Raising a lower bound with many small moment matrices: 5 electrons in 4 orbitals of the radical C[C](C)O with its C2–O bond stretched to 2.25 Å

The radical C₃H₇O (SMILES C[C](C)O, with its heavy atoms numbered from the left), with its C2–O bond stretched from 1.38 to 2.25 Å. We keep 5 electrons in 4 localized ROHF/6-31G orbitals of the doublet, and freeze the other 28. Filled in the mean field: 1 = σ(C2–O), 2 = p(O). Half filled: 3 = sp(C2). Empty: 4 = σ*(C2–O).

Let a_p and b_p remove an up and a down electron from orbital p, and E_pq = a_p†a_q + b_p†b_q. Then H = Σ h_pq E_pq + ½ Σ (pq|rs) (E_pq E_rs − δ_qr E_ps) is defined by these rounded integrals, with h_pq = h_qp and (pq|rs) = (qp|rs) = (rs|pq). Any others are set to zero. That can drop small repulsion integrals. With that and the rounding, this H is only a model of the active space. Energies are in millihartree.
h11 = −2405, h22 = −2479, h33 = −1525, h44 = −1758, h12 = −10, h13 = 89, h14 = 338, h23 = 54, h24 = −18, h34 = −159
(11|11) = 573, (11|22) = 555, (11|33) = 330, (11|44) = 449, (22|22) = 756, (22|33) = 239, (22|44) = 374, (33|33) = 575, (33|44) = 468, (44|44) = 538
(12|12) = 33, (13|13) = 26, (14|14) = 144, (23|23) = 5, (24|24) = 12, (34|34) = 36
(11|12) = 2, (11|13) = −32, (11|14) = −100, (11|23) = −16, (11|24) = 5, (11|34) = 50, (22|12) = 2, (22|13) = −58, (22|14) = −177, (22|23) = −39, (22|24) = 11, (22|34) = 54, (33|12) = 6, (33|13) = 53, (33|14) = 101, (33|23) = 18, (33|24) = −4, (33|34) = −13, (44|13) = 11, (44|14) = 51, (44|23) = 4, (44|34) = 7
(12|13) = 2, (12|23) = −6, (12|24) = −18, (12|34) = 4, (13|14) = 46, (13|23) = 8, (13|34) = 4, (14|23) = 20, (14|24) = −6, (14|34) = −24, (23|24) = 3, (23|34) = −5, (24|34) = 2

E₀ is the lowest energy of this finite-basis H for 5 electrons with total spin 1/2. ⟨H⟩ is linear in the moments γ_pq = ⟨E_pq⟩ and Γ(pq|rs) = ⟨E_pq E_rs⟩ − δ_qr γ_ps, the spin-free one- and two-electron reduced density matrices (RDMs). As H is real, we can take the state to be real, with γ_pq = γ_qp and Γ(pq|rs) = Γ(rs|pq) = Γ(qp|sr). Minimizing ⟨H⟩ over all values of the moments that meet a chosen set of necessary conditions is a semidefinite program, and gives a lower bound (the variational 2-RDM method, or bootstrap).

Our operators are the excitations E_pq, the triplet excitations M_pq = √6 b_p†a_q, the singlet pairs S_pq = b_q a_p + b_p a_q, the triplet pairs T_pq = √6 a_q a_p, the hole pairs S† and T†, and c_p = √2 a_p and c†. The square roots only clear fractions. Averaging a state over all directions of its spin leaves γ and Γ unchanged, so we always do so, for trial states too. Then γ and Γ determine the averages of our operators' products. Normal ordering gives
⟨E_pq†E_rs⟩ = δ_pr γ_qs + Γ(qp|rs)
⟨M_pq†M_rs⟩ = 3δ_pr γ_qs − Γ(qp|rs) − 2Γ(qs|rp)
⟨S_pq†S_rs⟩ = Γ(pr|qs) + Γ(ps|qr)
⟨T_pq†T_rs⟩ = Γ(pr|qs) − Γ(ps|qr)
For holes, add 2δ_pq w_rs + 2δ_rs w_pq − δ_ps w_rq − δ_rq w_ps to each Γ(pq|rs), where w = δ − γ.

The N-representability conditions that we impose are:
- Sum rules, two for the number of electrons and one for the total spin: R = Σ γ_pp − 5, R_pq = Σ_r Γ(pq|rr) − 4γ_pq and V = Σ Γ(pq|qp) + 4 are zero.
- Box bounds: 0 ≤ γ_pp ≤ 2, 0 ≤ Γ(pp|qq) ≤ 4, and any other γ is within ±1 and Γ within ±2.
- ⟨A†A⟩ ≥ 0 for each single operator A above.
- The square O†O has ⟨O†O⟩ ≥ 0 for every real combination O of the operators in a chosen basis, so that their moment matrix ⟨A†B⟩ is positive semidefinite. It has a block for each type of operator, and the constant 1 counts as type E. Complete blocks give the P (S, T), Q (S†, T†) and G (E, M) conditions.

This H is small enough to diagonalize, so we do that first. To make a trial state, we take the main kets of the exact lowest state, and optimize and round their amplitudes. This trial state, which we don't normalize, gives an upper bound. In its kets, pq creates the singlet pair a_p†b_q† + a_q†b_p†, pp creates a_p†b_p†, and a lone p creates a_p†.
ψ = 200|11 22 3⟩ − 38|22 44 3⟩ + 17|14 22 3⟩ + 15|22 33 4⟩ − 11|11 22 4⟩ + 10|22 34 1⟩ − 9|22 44 1⟩ − 7|11 33 2⟩ + 6|14 33 2⟩ + 4|11 23 4⟩ − 3|33 44 2⟩ + 2|23 44 1⟩
Its energy is U ≈ −6736.790, and its correlation energy, counted from its first ket, is 34. The orbitals hold 1.91, 2.00, 1.00 and 0.09 electrons. By the gap we mean U minus the lower bound, and by a gain or loss a rise or fall of the lower bound. We also solve with complete blocks beforehand, and use that bound and E₀ to judge our progress and decide when to stop.

We start with these operators in the basis:
Complete blocks: S†
The bound is then −8808.

Small matrices are cheaper than large ones, so instead of enlarging that basis we now choose small sets of operators of one type, and require each set's own moment matrix to be positive semidefinite. Sets may overlap. A step can start a new set, extend one, or merge two, and its cost is the number of new entries below the diagonal. At each step we look for moves that would rule out the current minimizer, and shortlist them by cheap estimates that use ψ. We try each candidate by solving again, and keep the one that gains most for its cost. Those that we show or work through are picked afterwards: the best of each sort of move, and a random sample of the others. Choices are made before rounding, and ties or very near ties are broken arbitrarily. Gains, losses and computed bounds follow from the rounded gaps, so a very small gain or loss shows as zero. Moments, matrix entries, weights and other diagnostics are each rounded from unrounded values, so they can disagree in the last digits, or show as zero when small. Numbers are computed in floating point unless they are called proved. Proved bounds are rounded outwards, and the windows between them come from the printed numbers, as do percentages. By the minimizer we mean the optimal moments, taken near their analytic centre if they aren't unique.

Steps 1 to 7, showing only what we keep:
step | gap | choice | cost | gain
1 | 2071 | start {T12†, T24†} | 1 | 1021
2 | 1050 | start {T12†, T23†} | 1 | 300
3 | 750 | merge {T12†, T24†} and {T12†, T23†} | 1 | 278
4 | 472 | start {T12†, T13†} | 1 | 80
5 | 392 | start {T12†, T34†} | 1 | 77
6 | 315 | start {E21, E34} | 1 | 64
7 | 251.2 | start {M12, M42} | 1 | 45.4

The dual solution is a certificate: it writes ⟨H⟩ as the bound plus nonnegative terms, such as weighted squares. A term's slack is its value in ψ, so the slacks add up to the gap and show where the bound, or ψ, falls short. In a tight certificate, an operator's square can therefore have a large weight only if the operator nearly annihilates ψ. A certificate's split into squares isn't unique, so squares that we quote in different places can come from different splits.

Step 8. The gap is 205.8. We try 20 candidates, and show 5.
Slack in each block or other part of the certificate, leaving out any that rounds to zero: box bounds 147, single operators 1, E 1, M 31, S† 22, T† 4.
The minimizer has γ34 = 1.00 (−0.04 in ψ; coefficient −318 in ⟨H⟩, counting every term with this moment) and Γ(13|41) = 1.53 (0.05 in ψ; coefficient 92 in ⟨H⟩). For A = T13† and B = T14†,
⟨A†A⟩ = 6 − 3γ11 − 3γ33 + Γ(11|33) − Γ(13|31) = 0.01
⟨A†B⟩ = −3γ34 + Γ(11|34) − Γ(13|41) = −5.13, ⟨B†B⟩ = 6 − 3γ11 − 3γ44 + Γ(11|44) − Γ(14|41) = 0.21
So O = A + B has ⟨O†O⟩ = −10, against 0.1 in ψ.
candidate | a violated O | ⟨O†O⟩ | in ψ | cost | gain
add T14† to {T12†, T13†} | T13† + T14† | −10 | 0.1 | 2 | 42.8
start {E14, E24} | E14 − E24 | −3.9 | 0.11 | 1 | 31.7
start {M13, M14} | M13 − M14 | −4.5 | 0.29 | 1 | 24.5
start {S14, S34} | S14 − S34 | −2.1 | 0.06 | 1 | 38.7
start {T14†, T23†} | T14† + T23† | −7.8 | 0.02 | 1 | 16.0
We start {S14, S34}.

Step 9. The gap is 167.1. We try 20 candidates, and show 4.
Terms with most slack, taking at most one from each block: the square of M12 + 0.41 M42 with weight 35 has 36; 16(2 − Γ(14|42)) has 32; 14(2 − Γ(22|34)) has 29.
The minimizer has γ34 = 1.00 (−0.04 in ψ; coefficient −318 in ⟨H⟩) and Γ(13|41) = 1.64 (0.05 in ψ; coefficient 92 in ⟨H⟩). For A = T13† and B = T14†,
⟨A†A⟩ = 6 − 3γ11 − 3γ33 + Γ(11|33) − Γ(13|31) = 0.02
⟨A†B⟩ = −3γ34 + Γ(11|34) − Γ(13|41) = −5.39, ⟨B†B⟩ = 6 − 3γ11 − 3γ44 + Γ(11|44) − Γ(14|41) = 0.29
So O = A + B has ⟨O†O⟩ = −10, against 0.1 in ψ.
candidate | a violated O | ⟨O†O⟩ | in ψ | cost | gain
start {E13, E14} | E13 − E14 | −4.7 | 0.14 | 1 | 30.0
start {E21, E43} | E21 + 0.8 E43 | −2.6 | 0.61 | 1 | 14.9
start {T13†, T14†} | T13† + T14† | −10 | 0.1 | 1 | 34.8
start {T14†, T23†} | T14† + T23† | −7.6 | 0.02 | 1 | 15.7
We start {T13†, T14†}.

Step 10. The gap is 132.3. We try 19 candidates, and show 5.
candidate | a violated O | ⟨O†O⟩ | in ψ | cost | gain
merge {T12†, T13†} and {T13†, T14†} | T12† + T14† | −7.9 | 0.02 | 1 | 15.5
add T23† to {T13†, T14†} | T13† − T23† | −7.9 | 0.11 | 2 | 30.8
start {E12, E34} | E12 + E34 | −3.7 | 0.13 | 1 | 14.7
start {E14, E24} | E24 − 0.9 E14 | −3.4 | 0.09 | 1 | 31.1
start {T14, T23} | T14 + 0.7 T23 | −3.9 | 1.5 | 1 | 12.3
We start {E14, E24}.

Step 11. The gap is 101.2. We try 20 candidates, and show 5.
Slack by part: box bounds 39, single operators 1, E 1, M 33, S 1, S† 22, T† 4.
The minimizer has Γ(13|42) = 1.94 (0.00 in ψ; coefficient 0 in ⟨H⟩), γ33 = 1.00, γ44 = 0.28, Γ(13|31) = −0.73 and Γ(24|42) = −0.26. For O = E24 − 0.9 E13,
⟨O†O⟩ = [γ44 + Γ(24|42)] + 0.81[γ33 + Γ(13|31)] − 1.8Γ(13|42) = 0.02 + 0.22 − 3.49 = −3.25, against 0.05 in ψ.
candidate | a violated O | ⟨O†O⟩ | in ψ | cost | gain
merge {T12†, T13†} and {T13†, T14†} | T12† + T14† | −7.9 | 0.02 | 1 | 15.3
add T14† to {T12†, T34†} | T12† + T14† | −7.9 | 0.02 | 2 | 16.8
start {E13, E24} | E24 − 0.9 E13 | −3.3 | 0.05 | 1 | 14.5
start {M11, M24} | M11 + M24 | −4.0 | 0.05 | 1 | 15.6
start {M13, M24} | M24 − 0.9 M13 | −3.2 | 0.13 | 1 | 14.7
We start {M11, M24}.

Step 12. The gap is 85.6. We try 23 candidates, and show 6.
Terms with most slack: the square of M12 + 0.38 M42 with weight 38 has 34; 8.0(2 + Γ(12|43)) has 16; the square of S11† − 0.62 S14† + 0.48 S33† − 0.46 S13† + … with weight 61 has 16.
candidate | a violated O | ⟨O†O⟩ | in ψ | cost | gain
merge {T12†, T13†} and {T12†, T34†} | T13† − 0.6 T34† | −1.8 | 1.1 | 1 | 19.9
add M13 to {M11, M24} | M24 − 0.9 M13 | −3.3 | 0.13 | 2 | 16.4
add T14† to {T12†, T23†, T24†} | T14† + T23† | −7.7 | 0.02 | 3 | 15.6
start {E21, E43} | E21 + 0.8 E43 | −2.7 | 0.61 | 1 | 14.6
start {M13, M24} | M24 − 0.9 M13 | −3.3 | 0.13 | 1 | 14.9
start {T13†, T34†} | T13† − 0.6 T34† | −1.8 | 1.1 | 1 | 19.9
We merge {T12†, T13†} and {T12†, T34†}.

Step 13. The gap is 65.7. We try 23 candidates, and show 5.
Slack by part: box bounds 23, E 1, S 2, S† 24, T† 16.
The minimizer has γ23 = −1 (0.02 in ψ; coefficient 108 in ⟨H⟩) and Γ(24|43) = −1.19 (0.00 in ψ; coefficient 4 in ⟨H⟩). For A = T24† and B = T34†,
⟨A†A⟩ = 6 − 3γ22 − 3γ44 + Γ(22|44) − Γ(24|42) = 0.20
⟨A†B⟩ = −3γ23 + Γ(23|44) − Γ(24|43) = 4.06, ⟨B†B⟩ = 6 − 3γ33 − 3γ44 + Γ(33|44) − Γ(34|43) = 2.62
So O = A − 0.7B has ⟨O†O⟩ = −4.2, against 1.5 in ψ.
candidate | a violated O | ⟨O†O⟩ | in ψ | cost | gain
add E13 to {E14, E24} | E13 − E24 | −3.8 | 0.06 | 2 | 15.9
add M13 to {M11, M24} | M13 − M24 | −3.8 | 0.15 | 2 | 16.2
start {E21, E43} | E21 + 0.8 E43 | −2.5 | 0.61 | 1 | 13.2
start {T14†, T23†} | T14† + T23† | −8.0 | 0.02 | 1 | 15.9
start {T24†, T34†} | T24† − 0.7 T34† | −4.2 | 1.5 | 1 | 1.7
We start {T14†, T23†}.

Step 14. The gap is 49.8. We try 20 candidates, and show 7.
Terms with most slack: the square of S11† + 0.59 S33† + 0.53 S44† − 0.49 S13† + … with weight 35 has 17; the square of T13† + 0.39 T12† − 0.27 T34† with weight 47 has 14; 4.0(1 − γ24) has 4.1.
The minimizer has Γ(34|44) = −0.53 (0.01 in ψ; coefficient 14 in ⟨H⟩), Γ(33|44) = 0.28, Γ(34|43) = 0.00 and Γ(44|44) = 0. For O = S44 + 0.9 S34,
⟨O†O⟩ = 2Γ(44|44) + 0.81[Γ(33|44) + Γ(34|43)] + 3.6Γ(34|44) = 0.00 + 0.23 − 1.91 = −1.68, against 0.23 in ψ.
candidate | a violated O | ⟨O†O⟩ | in ψ | cost | gain
add M44 to {M11, M24} | M24 + 0.9 M44 | −6.1 | 0.05 | 2 | 5.0
add S33 to {S14, S34} | S33 − 0.9 S34 | −1.9 | 0.02 | 2 | 6.6
add S44 to {S14, S34} | S44 + 0.9 S34 | −1.7 | 0.23 | 2 | 6.5
start {M23, M24, M44} | M44 + 0.9 M24 − 0.6 M23 | −9.0 | 0.06 | 3 | 7.0
start {M23, M44} | M23 − 0.9 M44 | −3.6 | 0.05 | 1 | 2.0
start {S33, S44} | S33 + S44 | −1.7 | 0.18 | 1 | 9.2
start {S34, S44} | S44 + 0.9 S34 | −1.7 | 0.23 | 1 | 5.4
We start {S33, S44}.

Step 15. The gap is 40.6. We try 20 candidates, and show 8.
The minimizer has γ24 = 1 (−0.02 in ψ; coefficient −36 in ⟨H⟩) and Γ(23|34) = 1.42 (0.04 in ψ; coefficient −10 in ⟨H⟩). For A = T23† and B = T34†,
⟨A†A⟩ = 6 − 3γ22 − 3γ33 + Γ(22|33) − Γ(23|32) = 0.00
⟨A†B⟩ = 3γ24 + Γ(23|34) − Γ(24|33) = 4.47, ⟨B†B⟩ = 6 − 3γ33 − 3γ44 + Γ(33|44) − Γ(34|43) = 2.53
So O = A − 0.8B has ⟨O†O⟩ = −5.5, against 1.8 in ψ.
candidate | a violated O | ⟨O†O⟩ | in ψ | cost | gain
add E44 to {E14, E24} | E24 − 0.9 E44 | −2.0 | 0.13 | 2 | 4.7
add M44 to {M11, M24} | M24 + M44 | −7.2 | 0.06 | 2 | 5.1
add T34† to {T14†, T23†} | T23† − 0.8 T34† | −5.5 | 1.8 | 2 | 4.2
start {1, E24} | E24 − 0.6 | −0.74 | 0.38 | 1 | 2.6
start {E32, E34} | E34 − 0.8 E32 | −3.0 | 0.65 | 1 | 3.9
start {M24, M34, M44} | M24 + 0.9 M44 − 0.5 M34 | −8.9 | 0.10 | 3 | 8.0
start {S23, S34} | S34 − 0.7 S23 | −1.2 | 0.50 | 1 | 3.3
start {S24, S44} | S24 − S44 | −4.9 | 0.23 | 1 | 4.8
We start {S24, S44}.

Step 16. The gap is 35.8. We try 18 candidates, and show 5.
Terms with most slack: the square of T13† + 0.46 T12† − 0.33 T34† with weight 39 has 14; the square of S11† − 0.61 S13† + 0.34 S44† − 0.26 S12† + … with weight 78 has 7.
The minimizer has Γ(23|33) = −0.98 (0.03 in ψ; coefficient 36 in ⟨H⟩), Γ(22|33) = 1.84, Γ(23|32) = −0.83 and Γ(33|33) = 0.06. For O = S33 + 0.8 S23,
⟨O†O⟩ = 2Γ(33|33) + 0.64[Γ(22|33) + Γ(23|32)] + 3.2Γ(23|33) = 0.12 + 0.65 − 3.14 = −2.37, against 0.76 in ψ.
candidate | a violated O | ⟨O†O⟩ | in ψ | cost | gain
add M34 to {M11, M24} | M24 − M34 | −2.4 | 0.11 | 2 | 2.8
add S24 to {S14, S34} | S24 + S34 | −2.2 | 0.12 | 2 | 2.1
start {M24, M34} | M24 − M34 | −2.4 | 0.11 | 1 | 2.3
start {M32, M44} | M44 − 0.6 M32 | −1.6 | 1.1 | 1 | 1.2
start {S23, S33} | S33 + 0.8 S23 | −2.4 | 0.76 | 1 | 1.5
We start {M24, M34}.

Step 17. The gap is 33.5. We try 18 candidates, and show 9.
Slack by part: E 1.3, M 0.3, S 3.0, S† 12.7, T† 16.2.
The minimizer has Γ(14|34) = 0.36 (0.04 in ψ; coefficient −48 in ⟨H⟩), Γ(11|33) = 1.96, Γ(13|31) = −0.90 and Γ(44|44) = 0.12. For O = S44 − 0.6 S13,
⟨O†O⟩ = 2Γ(44|44) + 0.36[Γ(11|33) + Γ(13|31)] − 2.4Γ(14|34) = 0.24 + 0.38 − 0.86 = −0.24, against 0.39 in ψ.
candidate | a violated O | ⟨O†O⟩ | in ψ | cost | gain
merge {T13†, T14†} and {T12†, T13†, T34†} | T12† + T14† − 0.2 T34† | −1.0 | 0.10 | 2 | 1.4
add M41 to {M11, M24} | M11 + 0.9 M24 + 0.2 M41 | −0.25 | 0.14 | 2 | 1.0
add S33 to {S14, S34} | S33 − S34 | −1.7 | 0.02 | 2 | 1.4
add S44 to {S14, S34} | S34 + S44 | −1.2 | 0.24 | 2 | 1.2
add S13 to {S33, S44} | S44 − 0.6 S13 | −0.24 | 0.39 | 2 | 1.9
add S34 to {S33, S44} | S33 − S34 | −1.7 | 0.02 | 2 | 1.5
start {M34, M44} | M34 − M44 | −1.8 | 0.29 | 1 | 0.5
start {S34, S44} | S34 + S44 | −1.2 | 0.24 | 1 | 0.6
start {T12†, T14†} | T14† + 0.9 T12† | −0.84 | 0.023 | 1 | 1.3
We start {T12†, T14†}.

Step 18. The gap is 32.2. We try 24 candidates, and show 5.
The minimizer has Γ(34|34) = −0.046 (0.00 in ψ; coefficient 36 in ⟨H⟩), Γ(14|14) = −0.40 (−0.36 in ψ; coefficient 144 in ⟨H⟩), Γ(11|11) = 1.83, Γ(13|13) = −0.01, Γ(33|33) = 0.03 and Γ(44|44) = 0.063. For O = S44 + 0.6 S33 + 0.2 S11,
⟨O†O⟩ = 2Γ(44|44) + 0.72Γ(33|33) + 0.08Γ(11|11) + 2.4Γ(34|34) + 0.8Γ(14|14) + 0.48Γ(13|13) = 0.126 + 0.022 + 0.146 − 0.110 − 0.320 − 0.005 = −0.141, against 0.019 in ψ.
candidate | a violated O | ⟨O†O⟩ | in ψ | cost | gain
merge {T13†, T14†} and {T14†, T23†} | T23† − 0.8 T13† | −0.40 | 0.071 | 1 | 0.0
add M41 to {M11, M24} | M11 + 0.2 M41 | −0.084 | 0.14 | 2 | 0.1
add S11 to {S33, S44} | S44 + 0.6 S33 + 0.2 S11 | −0.14 | 0.019 | 2 | 0.9
add S13 to {S33, S44} | S44 + 0.9 S33 − 0.6 S13 | −0.46 | 0.44 | 2 | 1.6
start {S11, S14, S44} | S44 − 0.9 S14 + 0.3 S11 | −0.50 | 0.049 | 3 | 2.6
We start {S11, S14, S44}.

Step 19. The gap is 29.63. We try 21 candidates, and show 8.
candidate | a violated O | ⟨O†O⟩ | in ψ | cost | gain
merge {S14, S34} and {S11, S14, S44} | S44 + 0.8 S34 + 0.2 S11 | −0.27 | 0.028 | 2 | 3.28
merge {S14, S34} and {S33, S44} | S34 − 0.9 S33 + 0.2 S44 | −0.86 | 0.034 | 4 | 1.03
merge {T13†, T14†} and {T14†, T23†} | T13† − T23† | −0.49 | 0.11 | 1 | 0.00
add E32 to {E14, E24} | E24 − 0.9 E14 − 0.3 E32 | −0.061 | 0.15 | 2 | 0.48
add S13 to {S33, S44} | S44 + 0.8 S33 − 0.6 S13 | −0.56 | 0.43 | 2 | 2.69
add S34 to {S33, S44} | S33 − S34 | −0.92 | 0.018 | 2 | 0.71
add S13 to {S11, S14, S44} | S44 − 0.5 S13 + 0.2 S11 | −0.24 | 0.16 | 3 | 0.92
start {S33, S34} | S33 − S34 | −0.92 | 0.018 | 1 | 0.39
We merge {S14, S34} and {S11, S14, S44}.

Steps 20 to 33, showing only what we keep:
step | gap | choice | cost | gain
20 | 26.35 | add S13 to {S33, S44} | 2 | 2.16
21 | 24.19 | start {M11, M41} | 1 | 0.87
22 | 23.32 | add T24† to {T12†, T13†, T34†} | 3 | 2.80
23 | 20.52 | add S11 to {S13, S33, S44} | 3 | 2.29
24 | 18.23 | start {E32, E34} | 1 | 0.73
25 | 17.50 | start {E13, E23} | 1 | 0.71
26 | 16.79 | start {E14, E22, E33} | 3 | 1.04
27 | 15.75 | add E41 to {E14, E22, E33} | 3 | 4.19
28 | 11.56 | add E43 to {E14, E22, E33, E41} | 4 | 1.88
29 | 9.68 | add E23 to {E14, E22, E33, E41, E43} | 5 | 1.89
30 | 7.79 | start {E31, E34} | 1 | 0.23
31 | 7.56 | start {M24, M44} | 1 | 0.15
32 | 7.41 | add E31 to {E14, E22, E23, E33, E41, E43} | 6 | 0.82
33 | 6.59 | merge {S11, S14, S34, S44} and {S11, S13, S33, S44} | 4 | 0.90

We stop here to keep the program small. We end with 18 sets and 59 entries, for which the bound is −6742.48 and the gap is 5.69:
set | loss if removed
E21, E34 | 0.00
E14, E24 | 0.00
E32, E34 | 0.00
E13, E23 | 0.77
E31, E34 | 0.00
E14, E22, E23, E31, E33, E41, E43 | 10.18
M12, M42 | 0.00
M11, M24 | 0.00
M24, M34 | 0.00
M11, M41 | 0.34
M24, M44 | 0.16
S24, S44 | 0.00
S11, S13, S14, S33, S34, S44 | 27.0
T12†, T23†, T24† | 151.3
T13†, T14† | 0.00
T14†, T23† | 15.98
T12†, T14† | 0.64
T12†, T13†, T24†, T34† | 35.3
Merging all the sets of each type would take 123 entries and leave a gap of 3.89.

Completing every block, which gives all of P, Q and G, would leave a gap of 1.594. Adding the T1 and T2 conditions as well, ⟨O†O + OO†⟩ ≥ 0 for every cubic O, would leave 0.155.

For a proof in whole numbers, we take the conditions that we chose, and leave out operators or split blocks wherever that loses little. We then search for whole numbers near their sum-of-squares certificate for 20⟨H⟩, by lattice reduction and simulated annealing, having found nothing good enough for 4⟨H⟩ or 10⟨H⟩. Each Gram matrix Z below is given by its lower triangle. It is positive semidefinite, since in Gaussian elimination every pivot is positive, and so Σ Z_AB ⟨A†B⟩ ≥ 0.

E23: 280
E13: 160 95
Pivots: 280, 3.6

E14: 1738
E33: 1090 729
E22: −683 −453 282
E23: 492 336 −210 227
E41: 422 270 −169 130 104
E43: −236 −154 96 −70 −58 33
E31: 164 102 −64 48 40 −22 16
Pivots: 1738, 45, 0.21, 56, 0.11, 0.15, 0.20

M11: 344
M41: 26 2
Pivots: 344, 0.03

M24: 29
M44: −10 7
Pivots: 29, 3.6

S34: 844
S44: −49 499
S14: −398 372 460
S33: −106 174 164 73
S11: 56 73 25 19 16
S13: 56 −39 −48 −19 −2 7
Pivots: 844, 496, 27, 2.3, 0.38, 0.03

S12†: 4796
S22†: −40 3365
S11†: −40 165 2556
S14†: 75 −180 −1294 1612
S24†: −1832 135 0 −120 1507
S13†: −186 −60 −639 928 −6 714
S33†: 56 25 111 −113 −50 177 463
S23†: −929 −331 20 40 462 0 −34 391
S34†: 135 30 322 −24 14 6 −7 −30 79
S44†: −60 60 436 −170 10 −83 6 20 59 79
Pivots: 4796, 3365, 2548, 954, 793, 160, 85, 46, 0.62, 0.02

T12†: 1307
T23†: 809 558
T24†: 691 402 388
Pivots: 1307, 57, 11

T14†: 351
T23†: 40 12
Pivots: 351, 7.4

T14†: 453
T12†: 75 25
Pivots: 453, 13

T12†: 2578
T24†: 781 622
T13†: −226 86 84
T34†: −135 −26 18 8
Pivots: 2578, 385, 2.3, 0.34

Sum rules: −10590 R + 1732 R11 + 240 R12 + 1284 R13 + 1232 R14 + 662 R22 + 184 R23 − 100 R24 + 4063 R33 + 240 R34 + 4359 R44 − 114 V
Subtract the averages of all these from 20⟨H⟩. For example, these coefficients of 20⟨H⟩ split as follows:
γ14: 13520 = 9508 (S†) + 8940 (T†) − 4928 (sum rules)
γ34: −6360 = −2988 (S†) − 2412 (T†) − 960 (sum rules)
Γ(11|14): −4000 = −156 (M) + 100 (S) − 5176 (S†) + 1232 (sum rules)
Γ(11|34): 2000 = −96 (S) + 1856 (S†) + 240 (sum rules)
Γ(12|21): 660 = 4796 (S†) − 3910 (T†) − 228 (sum rules) + 2 (remainder)
Γ(13|31): 520 = 111 (E) + 7 (S) + 714 (S†) − 84 (T†) − 228 (sum rules)
Γ(14|14): 2880 = 844 (E) + 292 (S) + 1744 (S†)
Γ(14|22): −7080 = −1704 (E) − 3664 (S†) − 2944 (T†) + 1232 (sum rules)
Γ(14|33): 4040 = 2720 (E) + 112 (S) + 12 (S†) − 36 (T†) + 1232 (sum rules)
The remainder is −134860 + 17Γ(11|44) + 2Γ(12|21) + 7Γ(33|44), which by the box bounds is at least −134864.
So E₀ ≥ −134864/20. The computed bound was −6742.48, so this shorter proof gives up 0.72.

With the trial state, we have proved −6743.20 ≤ E₀ ≤ −6736.79, a window of 6.41, or 19% of ψ's correlation energy. Our earlier diagonalization gave E₀ ≈ −6736.94, so the lower bound is off by 6.26 and the upper by 0.15.